Bound states of a network with seven attractive vertices and one lead

The wires are AB, AI, BE, DG, EH of length 1; BC, BD, DF, FI of length 2. A half-infinite lead starts at I. A continuous ψ has the energy ∫ψ′² + Σαψ(vertex)², with α = −2 at A, D, E, F, G, H and I; α = 0 at B and C. Count the levels λ = −κ² below the continuum, and bound them.

Bounds on λ and κ are rounded outwards (lower ones down, upper ones up), and for the supersolution κ coth κℓ is rounded down and κ/sinh κℓ up. Percentages and factors come from the printed bounds, and are rounded up.

For given vertex values, named after the vertices, the least energy is approached with ψ linear on the wires and nearly constant on the leads:

3B² + C²/2 − F² − G² − H² − I²/2 − 2AB − 2AI − BC − BD − 2BE − DF − 2DG − 2EH − FI
= (1/2)(C − B)² − (G + D)² − (H + E)² + (E − B)² + (3/2)(B − 2A/3 − D/3)² − (2/3)(A + D/2 + 3I/2)² + (D − F/2 + I/2)² − (5/4)(F + I/5)² + (4/5)I².

With four negative squares, there are exactly four negative levels.

Cutting every wire at its midpoint lowers all levels, and forcing ψ = 0 at a vertex's neighbours raises the lowest. Either way, each attractive vertex is left at the centre of a star, whose κ solves one equation.

vertex | cut star | pinned star
A, E | κ[2 tanh(κ/2)] = 2, κ ≤ 1.544 | unbound: Σ1/ℓ = 2 ≥ 2
D | κ[tanh(κ/2) + 2 tanh(κ)] = 2, κ ≤ 1.005 | unbound: Σ1/ℓ = 2 ≥ 2
F | κ[2 tanh(κ)] = 2, κ ≤ 1.2 | κ[2 coth(2κ)] = 2, κ ≥ 0.957
G, H | κ[tanh(κ/2)] = 2, κ ≤ 2.4 | κ[coth(κ)] = 2, κ ≥ 1.91
I | κ[1 + tanh(κ/2) + tanh(κ)] = 2, κ ≤ 0.926 | κ[1 + coth(κ) + coth(2κ)] = 2, κ ≥ 0.368

So −5.76 ≤ λ₁ ≤ −3.64.

For given vertex values, the least energy plus κ²∫ψ² is a quadratic form. Its matrix Q has the diagonal α + κ×(leads) + Σκ coth κℓ and the off-diagonals −κ/sinh κℓ. At κ = 2.07, (κ coth κℓ, κ/sinh κℓ) is (2.136, 0.531) for ℓ = 1; (2.071, 0.066) for ℓ = 2. Rounded down and applied to (1, 1, 1, 1, 5, 1, 4, 20, 1), Q gives

A: 2.272×1 − 0.531×(1 + 1) = 1.21
B: 8.414×1 − 0.531×(1 + 5) − 0.066×(1 + 1) = 5.096
C: 2.071×1 − 0.066×1 = 2.005
D: 4.278×1 − 0.066×(1 + 1) − 0.531×4 = 2.022
E: 2.272×5 − 0.531×(1 + 20) = 0.209
F: 2.142×1 − 0.066×(1 + 1) = 2.01
G: 0.136×4 − 0.531×1 = 0.013
H: 0.136×20 − 0.531×5 = 0.065
I: 4.277×1 − 0.531×1 − 0.066×1 = 3.68

Such a positive vector with no negative row (a supersolution) makes Q positive semidefinite, so λ₁ ≥ −4.2849. In general Q has one negative pivot for each level below −κ². Take the pivots from A to I.

At κ = 2.061 they are 2.26, 8.26, 2.06, 4.25, 2.22, 2.12, 0.062, 0.00092, 4.12, and at 2.06 the negative one is H's −0.00022, so −4.2478 ≤ λ₁ ≤ −4.2436.
At κ = 2.001 they are 2.15, 8.01, 2.00, 4.08, 2.11, 2.00, 0.0010, −0.068, 3.93, and at 2 the negative ones are G's −1.2×10⁻⁵ and H's −0.067, so −4.0041 ≤ λ₂ ≤ −4.0000.
At κ = 1.081 they are 0.724, 4.00, 1.09, 1.57, 0.548, 0.179, −1.18, −1.89, 0.0090, and at 1.08 the negative ones are G's −1.2, H's −1.9 and I's −0.0017, so −1.1686 ≤ λ₃ ≤ −1.1664.
At κ = 0.924 they are 0.539, 3.08, 0.942, 1.18, 0.279, −0.135, −1.01, −3.41, 0.0068, and at 0.923 the negative ones are F's −0.14, G's −1.0, H's −3.4 and I's −0.022, so −0.8538 ≤ λ₄ ≤ −0.8519.

Against those upper bounds, κ² of the deepest cut stars overstates the binding energies by at most 36%, 44%, a factor of 2.1 and a factor of 2.8, and the supersolution, with κ set just above the numerical ground state's, overstates the first by at most 0.98%.

With R the inverse of the zero-energy form's matrix, changing one α by −1/Rᵥᵥ makes that form singular, and a level passes through zero.

vertex | α | Rᵥᵥ | the count becomes
A | −2 | 1/2 | 5 for α < −4
B | 0 | 5/4 | 5 for α < −4/5
C | 0 | 13/4 | 5 for α < −4/13 ≈ −0.308
D | −2 | 5/4 | 5 for α < −14/5
E | −2 | 9/4 | 5 for α < −22/9 ≈ −2.44
F | −2 | −3/4 | 3 for α ≥ −2/3
G | −2 | 1/4 | 5 for α < −6
H | −2 | 5/4 | 5 for α < −14/5
I | −2 | 5/4 | 5 for α < −14/5